Bound states of a network with five attractive vertices and four leads

The wires are AB, CD, DF, FG, GJ, HI, HK, IJ of length 1; AE, BC, BE, GH, KL of length 2. Half-infinite leads start at B, D, E and L. A continuous ψ has the energy ∫ψ′² + Σαψ(vertex)², with α = −1 at I and K; α = −1/2 at A, F and L; α = 0 at E, G and H; α = 1 at B and C; α = 2 at D and J. Count the levels λ = −κ² below the continuum, and bound them.

Bounds on λ and κ are rounded outwards (lower ones down, upper ones up), and for the supersolution κ coth κℓ is rounded down and κ/sinh κℓ up. Percentages and factors come from the printed bounds, and are rounded up.

For given vertex values, named after the vertices, the least energy is approached with ψ linear on the wires and nearly constant on the leads:

A² + 3B² + 5C²/2 + 4D² + E² + 3F²/2 + 5G²/2 + 5H²/2 + I² + 4J² + K²/2 − 2AB − AE − BC − BE − 2CD − 2DF − 2FG − GH − 2GJ − 2HI − 2HK − 2IJ − KL
= (A − B − E/2)² + (3/4)(E − 4B/3)² + (2/3)(B − 3C/4)² + (17/8)(C − 8D/17)² + (60/17)(D − 17F/60)² + (73/60)(F − 60G/73)² + (245/146)(G − 73H/245 − 146J/245)² + (I − H − J)² + (589/245)(J − 318H/589)² + (383/589)(H − 589K/383)² − (795/766)(K + 383L/795)² + (383/1590)L².

With one negative square, there is exactly one negative level.

Cutting every wire at its midpoint lowers all levels, and forcing ψ = 0 at a vertex's neighbours raises the lowest. Either way, each attractive vertex is left at the centre of a star, whose κ solves one equation.

vertex | cut star | pinned star
A | κ[tanh(κ/2) + tanh(κ)] = 1/2, κ ≤ 0.602 | unbound: Σ1/ℓ = 3/2 ≥ 1/2
F | κ[2 tanh(κ/2)] = 1/2, κ ≤ 0.723 | unbound: Σ1/ℓ = 2 ≥ 1/2
I | κ[2 tanh(κ/2)] = 1, κ ≤ 1.044 | unbound: Σ1/ℓ = 2 ≥ 1
K | κ[tanh(κ/2) + tanh(κ)] = 1, κ ≤ 0.888 | unbound: Σ1/ℓ = 3/2 ≥ 1
L | κ[1 + tanh(κ)] = 1/2, κ ≤ 0.37 | unbound: Σ1/ℓ = 1/2 ≥ 1/2

So λ₁ ≥ −1.09. No pinned star binds, though the network does.

For given vertex values, the least energy plus κ²∫ψ² is a quadratic form. Its matrix Q has the diagonal α + κ×(leads) + Σκ coth κℓ and the off-diagonals −κ/sinh κℓ. At κ = 0.54, (κ coth κℓ, κ/sinh κℓ) is (1.095, 0.954) for ℓ = 1; (0.680, 0.415) for ℓ = 2. Rounded down and applied to (2, 1, 2, 4, 1, 13, 19, 56, 60, 18, 100, 58), Q gives

A: 1.275×2 − 0.954×1 − 0.415×1 = 1.181
B: 3.995×1 − 0.954×2 − 0.415×(2 + 1) = 0.842
C: 2.775×2 − 0.415×1 − 0.954×4 = 1.319
D: 4.730×4 − 0.954×(2 + 13) = 4.61
E: 1.900×1 − 0.415×(2 + 1) = 0.655
F: 1.690×13 − 0.954×(4 + 19) = 0.028
G: 2.870×19 − 0.954×(13 + 18) − 0.415×56 = 1.716
H: 2.870×56 − 0.415×19 − 0.954×(60 + 100) = 0.195
I: 1.190×60 − 0.954×(56 + 18) = 0.804
J: 4.190×18 − 0.954×(19 + 60) = 0.054
K: 0.775×100 − 0.954×56 − 0.415×58 = 0.006
L: 0.720×58 − 0.415×100 = 0.26

Such a positive vector with no negative row (a supersolution) makes Q positive semidefinite, so λ₁ ≥ −0.2916. In general Q has one negative pivot for each level below −κ². Take the pivots from A to L.

At κ = 0.535 they are 1.27, 3.27, 2.72, 4.39, 1.59, 1.48, 2.25, 2.79, 0.861, 2.58, 0.245, 0.0052, and at 0.534 the negative one is L's −0.0034, so −0.2863 ≤ λ₁ ≤ −0.2851.

Against that upper bound, κ² of the deepest cut star overstates the binding energy by at most a factor of 3.9, and the supersolution, with κ set just above the numerical ground state's, overstates it by at most 2.3%.

With R the inverse of the zero-energy form's matrix, changing one α by −1/Rᵥᵥ makes that form singular, and a level passes through zero.

vertex | α | Rᵥᵥ | the count becomes
A | −1/2 | 6.381 | 2 for α < about −0.657
B | 1 | 696/383 | 2 for α < 313/696 ≈ 0.450
C | 1 | 216/383 | 2 for α < −167/216 ≈ −0.773
D | 2 | 323/766 | 2 for α < −120/323 ≈ −0.372
E | 0 | 4.564 | 2 for α < about −0.219
F | −1/2 | 660/383 | 2 for α < −713/660 ≈ −1.08
G | 0 | 511/383 | 2 for α < −383/511 ≈ −0.750
H | 0 | 589/383 | 2 for α < −383/589 ≈ −0.650
I | −1 | 5.063 | 2 for α < about −1.20
J | 2 | 331/383 | 2 for α < 279/331 ≈ 0.843
K | −1 | 0 | 1 for every α
L | −1/2 | 1590/383 | 2 for α < −589/795 ≈ −0.741